When does a star of 5 + 5 + 1 relativistic bosons with masses 1, 4 and 10 collapse?

In the 3D continuum, H = Σ √(pᵢ² + mᵢ²) − GΣ mᵢmⱼ/rᵢⱼ, with ħ = c = 1. The bosons are 5 of mass 1 (A), 5 of mass 4 (B) and 1 of mass 10 (C). Bound G*, the coupling beyond which H has no lower bound.

Final and intermediate bounds are rounded outwards (lower ones down, upper ones up), with each t rounded up. Gaps come from the printed bounds.

1. Sharing out the pairs. By Kato's inequality, √(p² + m²) ≥ |p| ≥ 2/(πr) about any point. Split each pair's attraction between its two ends, and call a particle's total its load. Then H ≥ 0 if G times every load is at most 2/π. In units of G, the strengths total 10 for AA, 160 for BB, 100 for AB, 50 for AC and 200 for BC.
Split evenly, each A carries (10 + 0.5·100 + 0.5·50)/5 = 17, B carries (160 + 0.5·100 + 0.5·200)/5 = 62 and C carries (0.5·50 + 0.5·200) = 125. So G* ≥ 2/(π·125) ≥ 0.00509.
If A takes all of AB, A takes all of AC and B takes 0.7 of BC, each A carries (10 + 100 + 50)/5 = 32, B carries (160 + 0.7·200)/5 = 60 and C carries (0.3·200) = 60. So G* ≥ 2/(π·60) ≥ 0.01061.

2. A collapsing state. √(p² + m²) ≤ |p| + m, and e^(−ar) has ⟨|p|⟩ = 8a/(3π). Clouds from e^(−ar) and e^(−br) have ⟨1/r₁₂⟩ = ab(a² + 3ab + b²)/(a + b)³, which is 5a/8 at a = b. Put A in a state so wide that only its rest mass counts, B in e^(−2λr) and C in e^(−3λr). The kinetic energy is at most the rest mass plus 104λ/(3π). The attraction is Gλ times 160·5·2/8 + 200·2·3·(2² + 3·2·3 + 3²)/5³ = 497.6. If that wins, ⟨H⟩ → −∞ as λ grows, so G* ≤ 104/(3π·497.6) ≤ 0.02218.

Result: 0.01061 ≤ G* ≤ 0.02218. Relative to the upper bound, 0.02218, the gaps are 77.1% (even split) and 52.2% (tuned split).

Below collapse, use √(p² + m²) ≥ t|p| + m√(1 − t²) with t ≥ πG·load/2, so that t|p| cancels each load. From above, ⟨√(p² + m²)⟩ ≤ √(⟨p²⟩ + m²). At G = 0.007, t = 0.352, 0.660, 0.660 puts the lowest energy above 5·√(1 − 0.352²) + 20·√(1 − 0.660²) + 10·√(1 − 0.660²) ≥ 27.21. Step 2's state at λ = 0.61 puts it below 5 + 5·√(1.22² + 4²) + √(1.83² + 10²) − 0.007·0.61·497.6 ≤ 33.96, against the rest mass 35.

Second case. The bosons are 5 of mass 3 (A), 5 of mass 4 (B) and 1 of mass 6 (C).

1. Sharing out the pairs. In units of G, the strengths total 90 for AA, 160 for BB, 300 for AB, 90 for AC and 120 for BC.
Split evenly, each A carries (90 + 0.5·300 + 0.5·90)/5 = 57, B carries (160 + 0.5·300 + 0.5·120)/5 = 74 and C carries (0.5·90 + 0.5·120) = 105. So G* ≥ 2/(π·105) ≥ 0.00606.
If A takes 0.55 of AB, A takes all of AC and B takes 0.42 of BC, each A carries (90 + 0.55·300 + 90)/5 = 69, B carries (160 + 0.45·300 + 0.42·120)/5 = 69.08 and C carries (0.58·120) = 69.6. So G* ≥ 2/(π·69.6) ≥ 0.00914.

2. A collapsing state. Put A in e^(−4λr), B in e^(−5λr) and C in e^(−6λr). The kinetic energy is at most the rest mass plus 408λ/(3π). The attraction is Gλ times 90·5·4/8 + 160·5·5/8 + 300·4·5·(4² + 3·4·5 + 5²)/9³ + 90·4·6·(4² + 3·4·6 + 6²)/10³ + 120·5·6·(5² + 3·5·6 + 6²)/11³ ≥ 2232.5. If that wins, ⟨H⟩ → −∞ as λ grows, so G* ≤ 408/(3π·2232.5) ≤ 0.01940.

Result: 0.00914 ≤ G* ≤ 0.01940. Relative to the upper bound, 0.01940, the gaps are 68.8% (even split) and 52.9% (tuned split).

At G = 0.006, t = 0.651, 0.652, 0.656 puts the lowest energy above 15·√(1 − 0.651²) + 20·√(1 − 0.652²) + 6·√(1 − 0.656²) ≥ 31.07. Step 2's state at λ = 0.22 puts it below 5·√(0.88² + 3²) + 5·√(1.1² + 4²) + √(1.32² + 6²) − 0.006·0.22·2232.5 ≤ 39.58, against the rest mass 41.

Third case. The bosons are 5 of mass 3 (A), 5 of mass 4 (B) and 1 of mass 10 (C).

1. Sharing out the pairs. In units of G, the strengths total 90 for AA, 160 for BB, 300 for AB, 150 for AC and 200 for BC.
Split evenly, each A carries (90 + 0.5·300 + 0.5·150)/5 = 63, B carries (160 + 0.5·300 + 0.5·200)/5 = 82 and C carries (0.5·150 + 0.5·200) = 175. So G* ≥ 2/(π·175) ≥ 0.00363.
If A takes 0.56 of AB, A takes all of AC and B takes 0.59 of BC, each A carries (90 + 0.56·300 + 150)/5 = 81.6, B carries (160 + 0.44·300 + 0.59·200)/5 = 82 and C carries (0.41·200) = 82. So G* ≥ 2/(π·82) ≥ 0.00776.

2. A collapsing state. Put A in e^(−3λr), B in e^(−4λr) and C in e^(−6λr). The kinetic energy is at most the rest mass plus 328λ/(3π). The attraction is Gλ times 90·5·3/8 + 160·5·4/8 + 300·3·4·(3² + 3·3·4 + 4²)/7³ + 150·3·6·(3² + 3·3·6 + 6²)/9³ + 200·4·6·(4² + 3·4·6 + 6²)/10³ ≥ 2170.8. If that wins, ⟨H⟩ → −∞ as λ grows, so G* ≤ 328/(3π·2170.8) ≤ 0.01604.

Result: 0.00776 ≤ G* ≤ 0.01604. Relative to the upper bound, 0.01604, the gaps are 77.4% (even split) and 51.6% (tuned split).

At G = 0.005, t = 0.641, 0.645, 0.645 puts the lowest energy above 15·√(1 − 0.641²) + 20·√(1 − 0.645²) + 10·√(1 − 0.645²) ≥ 34.43. Step 2's state at λ = 0.29 puts it below 5·√(0.87² + 3²) + 5·√(1.16² + 4²) + √(1.74² + 10²) − 0.005·0.29·2170.8 ≤ 43.45, against the rest mass 45.